Two-sided bounds on the π ionization energies of phenanthridine

Phenanthridine, C₁₃H₉N, has the SMILES c1ccc2c(c1)cnc1ccccc12, whose order numbers its heavy atoms. It is held planar, with these (y, z) in Å: C1 (0.08, −3.51), C2 (1.34, −2.86), C3 (1.43, −1.48), C4 (0.26, −0.68), C5 (−1.00, −1.34), C6 (−1.07, −2.75), C7 (−2.19, −0.53), N8 (−2.21, 0.77), C9 (−1.00, 1.44), C10 (−1.04, 2.85), C11 (0.12, 3.59), C12 (1.37, 2.94), C13 (1.43, 1.56), C14 (0.26, 0.77). Hydrogens lie on the outer bisectors, with C–H = 1.09 Å. Ĥ is the Coulomb Hamiltonian of 8 of its 14 valence π electrons (86 electrons in all are frozen) in 8 orbitals: π₄² π₅² π₆² π₇² of Hartree–Fock (RHF) in 6-31G, and the lowest 4 of the 7 virtual π combinations closest to the STO-3G space. Its rounded integrals define a finite-basis problem, not the continuum one. Energies are in eV, with totals counted from E(RHF) = −551.795 Eh. The Fock levels are π₄ −10.62, π₅ −9.85, π₆ −8.31, π₇ −8.17, π₈ 3.92 (20% on C7), π₉ 4.50, π₁₀ 6.39 and π₁₁ 7.51 (17% on C14). Percentages are uncertified weights of orbitals on atoms and, below, of vectors in excitations i → a of the RHF determinant (only the largest are listed).

ψ is the lowest of 1764 ¹A′ states (in Cs). Bound the vertical ionization energies I₁ ≤ I₂ ≤ …, counted within each symmetry, to ²A″ states of C₁₃H₉N⁺ in the same orbitals, with trial spaces of up to n + 1 holes and n particles (1h, 2h1p, …) and sharp floors under higher levels. Bounds are rounded outwards. Widths are taken from the printed bounds; other table entries, intermediate steps and diagnostics use unrounded values.

As exceptions, the intervals for I + ε and comparisons between bounds come from the printed numbers. In the tables, the Ritz value θ₁ is an upper bound, and so is rounded up.

A converged Temple bound fixes ψ's energy at −1.5950. Counted from there, Ritz values θ_j are upper bounds on I_j. Let W be the Gram matrix of their residuals, with W₁₁ = σ₁². Let β_m be level m + 1, rounded down after an untimed diagonalization and proved by a Cholesky factorization, so that I_(m+1) ≥ β_m. If θ_m < β_m, the eigenvalues of the m×m matrix θ_j δ_jk − W_jk/√((β_m − θ_j)(β_m − θ_k)) are lower bounds on I₁ to I_m (Lehmann; Temple for m = 1).

²A″ has 2352 states, beginning with 89% π₇ hole, 89% π₆ hole, 90% π₅ hole and 89% π₄ hole, and β₁ = 8.44, β₂ = 9.89 and β₃ = 10.59. The bare π₇ hole has θ = 8.167 + 1.595, and 14% of its variance is from 2h1p terms; its largest part is 7.5% π₄ π₆ π₇ → π₉ π₁₁. At 5h4p, θ₁ = 8.294, θ₂ = 8.445, W₁₁ = 0.04734, W₂₂ = 0.04348 and |W₁₂| = 0.0003435. Temple gives I₁ ≥ 8.294 − 0.04734/(8.44 − 8.294) ≈ 7.9. For m = 2 the diagonal is 8.294 − 0.04734/1.596 = 8.26 and 8.445 − 0.04348/1.445 = 8.41, and the coupling 0.0003435/√(1.596×1.445) = 0.000226, so I₁ ≥ 8.26 and I₂ ≥ 8.41.
space | size | ms | θ₁ | σ₁ | I₁ ≥ (m = 1) | I₁ ≥ (m = 2) | I₁ ≥ (m = 3) | I₂ without β₁ | I₃ without β₂
1h | 4 | 9 | 9.77 | 5.21 | – | – | – | ≤ 9.91 | ≤ 11.45
2h1p | 68 | 10 | 9.42 | 4.70 | – | −51.16 | – | [−37.21, 9.54] | ≤ 11.10
3h2p | 412 | 20 | 8.37 | 1.54 | −22.61 | 6.80 | 5.83 | [7.29, 8.52] | [7.40, 9.98]
4h3p | 1176 | 160 | 8.34 | 1.21 | −5.34 | 7.37 | 7.34 | [7.67, 8.48] | [7.85, 9.95]
5h4p | 1940 | 770 | 8.294 | 0.218 | 7.970 | 8.263 | 8.273 | [8.424, 8.445] | [9.822, 9.899]
6h5p | 2284 | 1500 | 8.2931 | 0.145 | 8.1494 | 8.2798 | 8.2839 | [8.4360, 8.4444] | [9.858, 9.899]
At 3h2p, m = 2 is 20 times as tight as Temple.

The best bounds, including those from β, compare with Koopmans' theorem (ε is the Fock level, as rounded) as follows, for the distinct tabulated levels enclosed to within 2 eV:
state | largest part | I | width/I | Koopmans' −ε | I + ε
1 ²A″ | 89% π₇ hole | [8.2839, 8.2931] | 0.11% | 8.17 | [0.1139, 0.1231]
2 ²A″ | 89% π₆ hole | [8.44, 8.4444] | 0.052% | 8.31 | [0.1300, 0.1344]
3 ²A″ | 90% π₅ hole | [9.89, 9.899] | 0.091% | 9.85 | [0.040, 0.049]